Uncertainty principles compared for a quadratic potential with a 1/r⁶ core in three dimensions

(a) A particle in three dimensions has H = −∇² + V with V = 2r² + 1/(4r⁶) (ħ²/2m = 1). E₀ is its lowest energy with angular momentum ℓ = 2. Find which inequalities for the kinetic energy T bound E₀, and how well.
(b) As in (a), with ℓ = 3.

Bounds are rounded outwards (lower ones down, upper ones up). Gaps and percentages come from the rounded numbers as printed.

(a) Writing ψ = r²Yf(r), with Y a spherical harmonic, makes f a radial function in 7 dimensions, with ∇²f = f″ + 6f′/r and weight r⁶.

The radial field r^q has divergence (q + 6)r^(q − 1), so Cauchy–Schwarz gives 4T⟨r^(2q)⟩ ≥ (q + 6)²⟨r^(q − 1)⟩². The power means ⟨r^k⟩^(1/k) grow with k.

Hardy, q = −1. T ≥ (25/4)⟨1/r²⟩, so H ≥ U = 2r² + 25/(4r²) + 1/(4r⁶), and
  r⁶(U − 7) = 2r⁸ − 7r⁶ + 25r⁴/4 + 1/4 = 2r⁴(r² − 7/4)² + r⁴/8 + 1/4 ≥ 0
gives E₀ ≥ 7.

Coulomb, q = 0. With s = 1/⟨1/r⟩, T ≥ 9/s², while ⟨r²⟩ ≥ s² and ⟨1/r⁶⟩ ≥ 1/s⁶. So ⟨H⟩ ≥ F = 2s² + 9/s² + 1/(4s⁶), and
  s⁶(F − 212/25) = 2s⁸ − 212s⁶/25 + 9s⁴ + 1/4 = 2s⁴(s² − 53/25)² + 7s⁴/625 + 1/4 ≥ 0
gives E₀ ≥ 212/25 = 8.48.

Heisenberg, q = 1. With s = √⟨r²⟩, T ≥ 49/(4s²), while ⟨r²⟩ = s² and ⟨1/r⁶⟩ ≥ 1/s⁶. So ⟨H⟩ ≥ F = 2s² + 49/(4s²) + 1/(4s⁶), and
  s⁶(F − 79/8) = 2s⁸ − 79s⁶/8 + 49s⁴/4 + 1/4 = 2s⁴(s² − 79/32)² + 31s⁴/512 + 1/4 ≥ 0
gives E₀ ≥ 79/8 = 9.875.

Upper bound. The mean energy of any trial state is at least E₀. Take f = φ = √r·e^(−3r²/4), so that f′/φ = 1/(2r) − 3r/2. Averaging over the normalized φ², ⟨rⁿ⁺²⟩/⟨rⁿ⟩ = (n + 8)/3, so ⟨1/r⁶⟩ = 9/16, ⟨1/r²⟩ = 1/2 and ⟨r²⟩ = 8/3. Then
  kinetic = ⟨9r²/4 − 3/2 + 1/(4r²)⟩ = 6 − 3/2 + 1/8 = 37/8
  potential = ⟨2r² + 1/(4r⁶)⟩ = 16/3 + 9/64 = 1051/192
and E₀ ≤ 37/8 + 1051/192 = 1939/192 < 10.099.

So 9.875 ≤ E₀ ≤ 10.099, a gap of 2.8% of the height above the bottom of the well (7.98). Numerically (uncertified) E₀ ≈ 10.0626. On the same scale the lower bounds 7.000, 8.480 and 9.875 miss it by 38%, 20% and 2.4%, and the upper by 0.46%.

(b) Writing ψ = r³Yf(r), with Y a spherical harmonic, makes f a radial function in 9 dimensions, with ∇²f = f″ + 8f′/r and weight r⁸.

The radial field r^q has divergence (q + 8)r^(q − 1), so Cauchy–Schwarz gives 4T⟨r^(2q)⟩ ≥ (q + 8)²⟨r^(q − 1)⟩².

Hardy, q = −1. T ≥ (49/4)⟨1/r²⟩, so H ≥ U = 2r² + 49/(4r²) + 1/(4r⁶), and
  r⁶(U − 79/8) = 2r⁸ − 79r⁶/8 + 49r⁴/4 + 1/4 = 2r⁴(r² − 79/32)² + 31r⁴/512 + 1/4 ≥ 0
gives E₀ ≥ 79/8 = 9.875.

Coulomb, q = 0. With s = 1/⟨1/r⟩, T ≥ 16/s², while ⟨r²⟩ ≥ s² and ⟨1/r⁶⟩ ≥ 1/s⁶. So ⟨H⟩ ≥ F = 2s² + 16/s² + 1/(4s⁶), and
  s⁶(F − 45/4) = 2s⁸ − 45s⁶/4 + 16s⁴ + 1/4 = 2s⁴(s² − 45/16)² + 23s⁴/128 + 1/4 ≥ 0
gives E₀ ≥ 45/4 = 11.25.

Heisenberg, q = 1. With s = √⟨r²⟩, T ≥ 81/(4s²), while ⟨r²⟩ = s² and ⟨1/r⁶⟩ ≥ 1/s⁶. So ⟨H⟩ ≥ F = 2s² + 81/(4s²) + 1/(4s⁶), and
  s⁶(F − 38/3) = 2s⁸ − 38s⁶/3 + 81s⁴/4 + 1/4 = 2s⁴(s² − 19/6)² + 7s⁴/36 + 1/4 ≥ 0
gives E₀ ≥ 38/3 > 12.666.

Upper bound. Take f = φ = r^(1/6) e^(−11r²/15), so that f′/φ = 1/(6r) − 22r/15. Averaging over the normalized φ², ⟨rⁿ⁺²⟩/⟨rⁿ⟩ = 5(3n + 28)/44, so ⟨1/r⁶⟩ = 121/625, ⟨1/r²⟩ = 2/5 and ⟨r²⟩ = 35/11. Then
  kinetic = ⟨484r²/225 − 22/45 + 1/(36r²)⟩ = 308/45 − 22/45 + 1/90 = 191/30
  potential = ⟨2r² + 1/(4r⁶)⟩ = 70/11 + 121/2500 = 176331/27500
and E₀ ≤ 191/30 + 176331/27500 < 12.779.

So 12.666 ≤ E₀ ≤ 12.779, a gap of 1.1% of the height above the bottom of the well (10.7). Numerically (uncertified) E₀ ≈ 12.7753. On the same scale the lower bounds 9.875, 11.250 and 12.666 miss it by 27%, 14% and 1.0%, and the upper by 0.035%.